A metal ion with 8 nuclei, in a field

An electron spin 1/2 has H = 800 Sᶻ + Σ A S·I (model values, MHz) with 1 × ⁵⁹Co (I = 7/2, A = 50), 1 × ¹H (I = 1/2, A = 40) and 6 × ¹⁹F (I = 1/2, A = 2). Bound the lowest energy E at M = Sᶻ + Σ Iᶻ = −9/2, 1/2 and 7/2.

Bounds are rounded outwards (lower ones down, upper ones up), and the pieces' minima and the coefficients in Hψ/ψ are rounded down. Gains and percentages come from the printed bounds.

A star of bonds has no sign problem, so by Perron–Frobenius each group's total spin K is maximal in the lowest state, K = (7/2, 1/2, 3). Give each a piece A S·K + βSᶻ − μm, with m = Sᶻ + Kᶻ. These sum to H − μM if Σβ = 800 + 2μ, and then E ≥ μM + the sum of their minima. Their lower Breit–Rabi levels are −A/4 − μm − ½√(A²(K+½)² + 2Aβm + β²), or AK/2 ± β/2 − μm in the stretched states m = ±(K+½). With μ = 0, β = (562, 217, 21) gives E ≥ −374.593 − 120.328 − 13.729 = −508.65 at every M.

Barta's bound is E ≥ min Hψ/ψ for any ψ > 0, with the off-diagonal elements made negative. View a group as 2K qubits with n up, and take ψ = Π zⁿ. To the diagonal energy, flip-flops add −Σ|A|z(2K − n)/2 with the electron up, and −Σ|A|n/(2z) with it down.

M = −9/2. The basis state Sᶻ = −1/2, Kᶻ = (−1/2, −1/2, −3) gives E ≤ −(800 − 50×1/2 − 40×1/2 − 2×3)/2 = −374.5. With μ = −26.8 the minima are:
  A = 50, β = 715, at m = −1: −12.5 − 26.8 − ½√(200² − 71500 + 715²) ≥ −385.611
  A = 40, β = 52, at m = 0: −10 − ½√(40² + 52²) ≥ −42.803
  A = 2, β = −20.6, at m = −5/2: −0.5 − 67 − ½√(7² + 206 + 20.6²) ≥ −80.533
So E ≥ −385.611 − 42.803 − 80.533 + 120.6 = −388.347. With z = (3.78, 1.72, 0.0327), Hψ/ψ is at least:
  electron up, Σn = 2: −396.597 + 119.5n₁ + 54.4n₂ + 1.032n₃, least at (0, 0, 2): −394.533
  electron down, Σn = 3: −299.5 − 31.614n₁ − 31.628n₂ − 31.582n₃, least at (2, 1, 0): −394.356
So E ≥ −394.533 by Barta. Diagonalizing 12 states certifies [−388.0968, −388.0967], with ⟨Kᶻ⟩ ≈ (−0.62, −0.40, −3.00).

M = 1/2. The basis state Sᶻ = −1/2, Kᶻ = (7/2, 1/2, −3) gives E ≤ −(800 + 50×7/2 + 40×1/2 − 2×3)/2 = −494.5. With μ = −3 the minima are:
  A = 50, β = 569, at m = 3: −12.5 + 9 − ½√(200² + 170700 + 569²) ≥ −369.035
  A = 40, β = 219, at m = 0: −10 − ½√(40² + 219²) ≥ −121.312
  A = 2, β = 6, at m = −7/2 (stretched): 3 − 3 − 10.5 ≥ −10.500
So E ≥ −369.035 − 121.312 − 10.500 − 1.5 = −502.347. With z = (4.9, 6.4, 1), Hψ/ψ is at least:
  electron up, Σn = 7: −692 + 147.5n₁ + 148n₂ + 2n₃, least at (1, 0, 6): −532.5
  electron down, Σn = 8: −299.5 − 30.103n₁ − 23.125n₂ − 2n₃, least at (7, 1, 0): −533.346
So E ≥ −533.346 by Barta. Diagonalizing 27 states certifies [−499.4276, −499.4275], with ⟨Kᶻ⟩ ≈ (3.50, 0.50, −3.00).

M = 7/2. The basis state Sᶻ = −1/2, Kᶻ = (7/2, 1/2, 0) gives E ≤ −(800 + 50×7/2 + 40×1/2)/2 = −497.5. With μ = −1 the minima are:
  A = 50, β = 549, at m = 3: −12.5 + 3 − ½√(200² + 164700 + 549²) ≥ −365.204
  A = 40, β = 212, at m = 0: −10 − ½√(40² + 212²) ≥ −117.871
  A = 2, β = 37, at m = −1/2: −0.5 − 0.5 − ½√(7² − 74 + 37²) ≥ −19.331
So E ≥ −365.204 − 117.871 − 19.331 − 3.5 = −505.906. With z = (9.188, 11.73, 253.7), Hψ/ψ is at least:
  electron up, Σn = 10: −3065.2 + 254.7n₁ + 254.6n₂ + 254.7n₃, least at (7, 1, 2): −518.3
  electron down, Σn = 11: −299.5 − 27.721n₁ − 21.706n₂ − 1.004n₃, least at (7, 1, 3): −518.265
So E ≥ −518.3 by Barta. Diagonalizing 16 states certifies [−502.4109, −502.4108], with ⟨Kᶻ⟩ ≈ (3.50, 0.50, 0.0001).

Each bound's distance from the upper end of E's enclosure, relative to that end's gain below the basis state. The last two bounds optimize a log ψ that is quadratic in the n's:
M | gain | pieces | Barta | quadratic, lower | quadratic, upper
−9/2 | 13.5967 | 1.8% | 47% | −388.0969 (<0.01%) | −388.0967 (<0.01%)
1/2 | 4.9275 | 59% | 688% | −499.4276 (<0.01%) | −499.4275 (<0.01%)
7/2 | 4.9108 | 71% | 324% | −502.56 (3.0%) | −502.4108 (<0.01%)